Temple and Lehmann bounds for a hollow Gaussian well in the s wave

In the continuum in three dimensions, H = −∇² + V(r) (ħ = 1, mass ½), with V(r) = −200r²e^(−r²). Bound the lowest level E with ℓ = 0, using N-term polynomials in r times r e^(−1.5r) or in r² times r e^(−0.7r²) as reduced radial functions. Errors are relative to the binding energy.

Bounds are rounded outwards (lower ones down, upper ones up), and Temple's parameter ρ is rounded down. Errors and the gap come from the printed numbers.

Temple's bound, E ≥ ⟨H⟩ − σ²/(ρ − ⟨H⟩) with σ² = ⟨H²⟩ − ⟨H⟩², follows from (H − E)(H − ρ) ≥ 0. It needs a ρ above ⟨H⟩ and no higher than the rest of this sector's spectrum. A validated node count allows ρ = −40.7. For reference, node counting gives −62.098 < E < −62.097. The tables give the N-term Ritz upper bound, that state's variance and Temple bound, and Lehmann's lower bound. Brackets give errors from the middle of the node count's interval.

For u = r e^(−1.5r), Hu/u = 3/r − 2.25 − 200r²e^(−r²). ⟨1/r⟩ = 3/2 = 1.5 and ⟨r²e^(−r²)⟩ ≈ 0.240071, so ⟨H⟩ ≈ −45.7642. The square is 9/r² − 13.5/r + 5.0625 − 1200r e^(−r²) + 900r²e^(−r²) + 40000r⁴e^(−2r²), so ⟨H²⟩ ≈ 40.5 − 20.3 + 5.1 − 354.6 + 216.1 + 2805.6 ≈ 2692.4 and σ² ≈ 598.0. Temple subtracts 598.0/5.064 ≈ 118.1.
With u normalized and ru added, the matrices of 1, H and H² are S ≈ [[1, 1], [1, 1.33333]], H ≈ [[−45.7642, −45.4249], [−45.4249, −49.7731]] and G ≈ [[2692.39, 2601.93], [2601.93, 2745.6]]. From the unrounded entries, Ritz's equation is λ² + 59.8267λ + 643.213 ≈ 0. Lehmann's bound, the best Temple bound in the span, is the root below ρ of det(G − ρH − λ(H − ρS)), here λ² + 159.718λ − 667.613 ≈ 0.
N | Ritz | its σ² | its Temple bound | Lehmann
1 | −45.76 (26%) | 598 | −164 (164%) | −164 (164%)
2 | −45.77 (26%) | 602 | −165 (166%) | −164 (164%)
3 | −52.5 (15%) | 371 | −84.0 (35%) | −83.3 (34%)
4 | −56.4 (9.2%) | 360 | −79.4 (28%) | −74.5 (20%)
6 | −57.2 (7.9%) | 291 | −74.9 (21%) | −70.2 (13%)
8 | −60.0 (3.4%) | 175 | −69.1 (11%) | −65.8 (6.0%)
At N = 8 (1.1 s), the Ritz state's innermost 1% of probability carries 47% of σ², and its outermost 1% carries 18%.

For u = r e^(−0.7r²), Hu/u = 4.2 − 1.96r² − 200r²e^(−r²). ⟨r²⟩ = 15/14 ≈ 1.07143 and ⟨r²e^(−r²)⟩ = 35√21/576 ≈ 0.278455, so ⟨H⟩ ≈ −53.5910. The square is 17.64 − 16.464r² + 3.8416r⁴ − 1680r²e^(−r²) + 784r⁴e^(−r²) + 40000r⁴e^(−2r²), so ⟨H²⟩ ≈ 17.6400 − 17.6400 + 7.3500 − 467.8046 + 227.4050 + 3428.5233 ≈ 3195.474 and σ² ≈ 323.48. Temple subtracts 323.48/12.891 ≈ 25.09.
Adding r²u gives S ≈ [[1, 1.07143], [1.07143, 1.91327]], H ≈ [[−53.591, −57.2615], [−57.2615, −81.6537]] and G ≈ [[3195.47, 3380.35], [3380.35, 4345.06]]. From the unrounded entries, Ritz's equation is λ² + 80.3395λ + 1433.45 ≈ 0. Lehmann's is λ² + 84.6952λ + 477.358 ≈ 0.
N | Ritz | its σ² | its Temple bound | Lehmann
1 | −53.59 (14%) | 323 | −78.7 (27%) | −78.7 (27%)
2 | −53.59 (14%) | 324 | −78.8 (27%) | −78.7 (27%)
3 | −56.9 (8.4%) | 209 | −69.9 (13%) | −69.0 (11%)
4 | −60.0 (3.4%) | 100 | −65.2 (5.0%) | −64.5 (3.9%)
6 | −61.55 (0.88%) | 38.0 | −63.4 (2.1%) | −63.09 (1.6%)
8 | −61.60 (0.80%) | 35.2 | −63.3 (1.9%) | −63.03 (1.5%)
At N = 8 (70 ms), the Ritz state's innermost 1% of probability carries 30% of σ², and its outermost 1% carries 19%.

With ρ = −40.7, the tables give at best −63.03 ≤ E ≤ −61.60, a gap of 2.3%.